Diffusion coefficient of an exclusion process with neighbour-dependent hopping

Each site of an infinite chain is empty (0) or holds a particle (1). Strings of adjacent sites change at these rates:
0100 ⇌ 0010: 2 both ways
0101 ⇌ 0011: 4 both ways
1100 ⇌ 1010: 4 both ways
1101 ⇌ 1011: 1 both ways
In equilibrium the sites are independent, and 0, 1 have probabilities 3/4, 1/4. Particles are conserved, so there is no gap: if nothing else is conserved, hydrodynamics predicts that a wave of small wave number k relaxes at the rate Dk². Bound the Green–Kubo coefficient D.

Bounds are rounded outwards (lower ones down, upper ones up). Percentages come from the printed bounds, and the one after “at least” is rounded down.

The density is 1/4, and the particle number's variance per site is χ = 3/16. By the Varadhan–Spohn formula, Dχ is the infimum of ΣPc(d + δG)². The sum is over the forward moves, of probability P, rate c and particle displacement d, and δG is the change in any weighted count G of local patterns. G = 0 gives Dχ ≤ (27/256)(2) + (9/256)(4) + (9/256)(4) + (3/256) = 129/256, so D ≤ 43/16.

Upper bounds. Let N count a pattern, with * for any site. Scaling one count optimally removes b²/A, where b = ΣPc·d·δG and A = ΣPc·δG². For G = N(1*11) − N(11*1), the flux Pc, in units of 1/65536, splits by (d, δG) as (1, −1): 7560, (1, 0): 22521, (1, 1): 2646, (1, 2): 297. The distinct gains from a pattern of up to 4 sites that contains no 0, alone or less its mirror image:
G | b | A | D ≤
N(1*11) | −135/4096 | 711/8192 | 2.621
N(1*11) − N(11*1) | −135/2048 | 0.1739 | 2.555

Lower bounds. Take other reversible rates a, of either sign, on the same moves, such that forward minus backward rates in a window equal h(window less its last site) − h(window less its first). Then ΣPa·δG = 0 for every G, and Cauchy–Schwarz gives Dχ ≥ (ΣPad)²/Σ(Pa²/c).
With each rule padded to 4 sites, take a = 1 for 0100→0010, 1 for 0101→0011, 1 for 1100→1010, 1 for 1101→1011. Then h = [*1*], where brackets test a pattern. So Dχ ≥ (3/16)²/(21/256), and D ≥ 16/7.
With each rule padded to 6 sites, take a = 3 for 001000→000100, 4 for 001001→000101, 4 for 101000→100100, 5 for 101001→100101, 5 for 001010→000110, 3 for 001011→000111, 6 for 101010→100110, 4 for 101011→100111, 5 for 011000→010100, 6 for 011001→010101, 3 for 111000→110100, 4 for 111001→110101, 4 for 011010→010110, 2 for 011011→010111, 2 for 111010→110110, and otherwise 0. Then h = 3[**1**] + [**1*1] + 2[**11*] − 3[**111] − [*1**1] − [*1*1*] + 3[*1*11] + 2[*11**] − 3[*111*] − [1**1*] + [1*1**] + 3[11*1*] − 3[111**]. So Dχ ≥ (189/256)²/(4923/4096), and D ≥ 2.418.

Optimizing over all patterns, or all such rates, within a window:
sites | independent choices of a | D ≥ | D ≤ | seconds
2 | – | – | 2.688 | <0.01
3 | – | – | 2.688 | <0.01
4 | 2 | 2.285 | 2.5543 | <0.01
5 | – | – | 2.5514 | 0.01
6 | 4 | 2.423 | 2.5487 | 0.04
7 | – | – | 2.5485 | 0.2
8 | 10 | 2.5401 | 2.5484 | 0.8
10 | 32 | 2.5467 | – | 1

So 2.5467 ≤ D ≤ 2.5484, a width of 0.067% of the upper bound. The uncorrelated estimate G = 0 is too high by at least 5.4%. With the same rates at other densities (a on 8 sites, G on 7):
density | bound from G = 0 | D ≥ | D ≤
1/28 | 2.137 | 2.131 | 2.132
1/10 | 2.350 | 2.315 | 2.317
1/2 | 2.750 | 2.497 | 2.513
3/4 | 2.188 | 2.049 | 2.056